Young-diagram inequalities for the SU(3) comb with two-site teeth

For each n ∈ ℤ, the sites aₙ, bₙ and cₙ have three states (colours), P swaps two sites, and

H = Σₙ [2 P(aₙ, aₙ₊₁) + P(aₙ, bₙ) + P(bₙ, cₙ)].

Bound the ground-state energy per cell, e, in exact rationals.

Bounds and percentage ranges are rounded outwards (lower ends down, upper ends up), but values after ≈ are rounded to the nearest. The gap and percentages come from the printed bounds.

Averaged over n, let x = ⟨P(aₙ, aₙ₊₁)⟩, y = ⟨P(aₙ, bₙ)⟩ and z = ⟨P(bₙ, cₙ)⟩, so that e = 2x + y + z. A block here is two groups of sites, with one coupling inside each and one between them. The sum P(A) of all swaps in a group equals Σ(column − row) over the boxes of its Young diagram, which has at most three rows and is written by row lengths. The swaps across are P(A; B) = P(A ∪ B) − P(A) − P(B), and α⊗β → γ gives the diagrams of A, B and A ∪ B. A block's lowest level is a linear inequality on the means, and a linear program combines these.

Single bonds give x ≥ −1, y ≥ −1 and z ≥ −1, so e ≥ −2 − 1 − 1 = −4. Such blocks of three gain nothing in x, y and z alone.

Blocks of four sites:
- P(a₁, b₂, a₃; a₂) is least for [21]⊗[1] → [211], at −2 − 0 = −2, so 2x + y ≥ −2 (the last optimum had −3).
Then e = (2x + y) + z ≥ −2 − 1 = −3. An optimal point is x = −1, y = 0, z = −1. Such blocks of five or six gain nothing in x, y and z alone.

All two-group blocks of up to six among seven consecutive sites (ordered a₁, b₁, c₁, a₂, …), with 15 unknowns, stay at −3.

From above, take products of antisymmetrized blocks. A swap is −1 inside one, and between blocks its mean is the chance of equal colours. Periods of 1, 2, 3 and 4 cells were searched.
- Single sites, repeated every two cells: give colour 1 to a₁, c₁, b₂ and colour 2 to b₁, a₂, c₂. Then x = 0, y = 0 and z = 0, so e ≤ 0.
- Pairs, repeated every three cells: antisymmetrize b₁c₁ in colours {1, 2}, a₂a₃ in colours {1, 2}, b₂c₂ in colours {1, 3} and b₃c₃ in colours {1, 3}; give colour 3 to a₁. Then x = (2×0 − 1)/3 = −1/3, y = (0 + 2×1/4)/3 = 1/6 and z = −1, so e ≤ −3/2 = −1.5.
- Up to three sites, repeated every three cells: antisymmetrize a₁a₂a₃ in a singlet, b₁c₁ in colours {1, 2}, b₂c₂ in colours {1, 2} and b₃c₃ in colours {1, 2}. Then x = (−2×1 + 1/3)/3 = −5/9, y = 1/3 and z = −1, so e ≤ −16/9 ≈ −1.7778.

Numerically, weighted clusters of 9 sites certify e ≥ −2.847 (1 s for the best cluster tried), and a matrix-product state of bond dimension 32 certifies e ≤ −2.443 (4 s). The gap between the rational bounds −3 and −16/9 is 1.22, about 32% of the best upper bound's depth below the infinite-temperature energy of 4/3. By the numerical bounds, the rational lower bound's own error is 12 to 46% of that gap.

The matrix-product state has x = −0.507, y = −0.472 and z = −0.958 (uncertified).

With coupling J on the y and z bonds, e = 2x + Jy + Jz. The inequalities above give:

J | optimal x, y, z | e ≥
0 to 1 | −1, 0, −1 | −2 − J
1 to 8 | −1/2, −1, −1 | −1 − 2J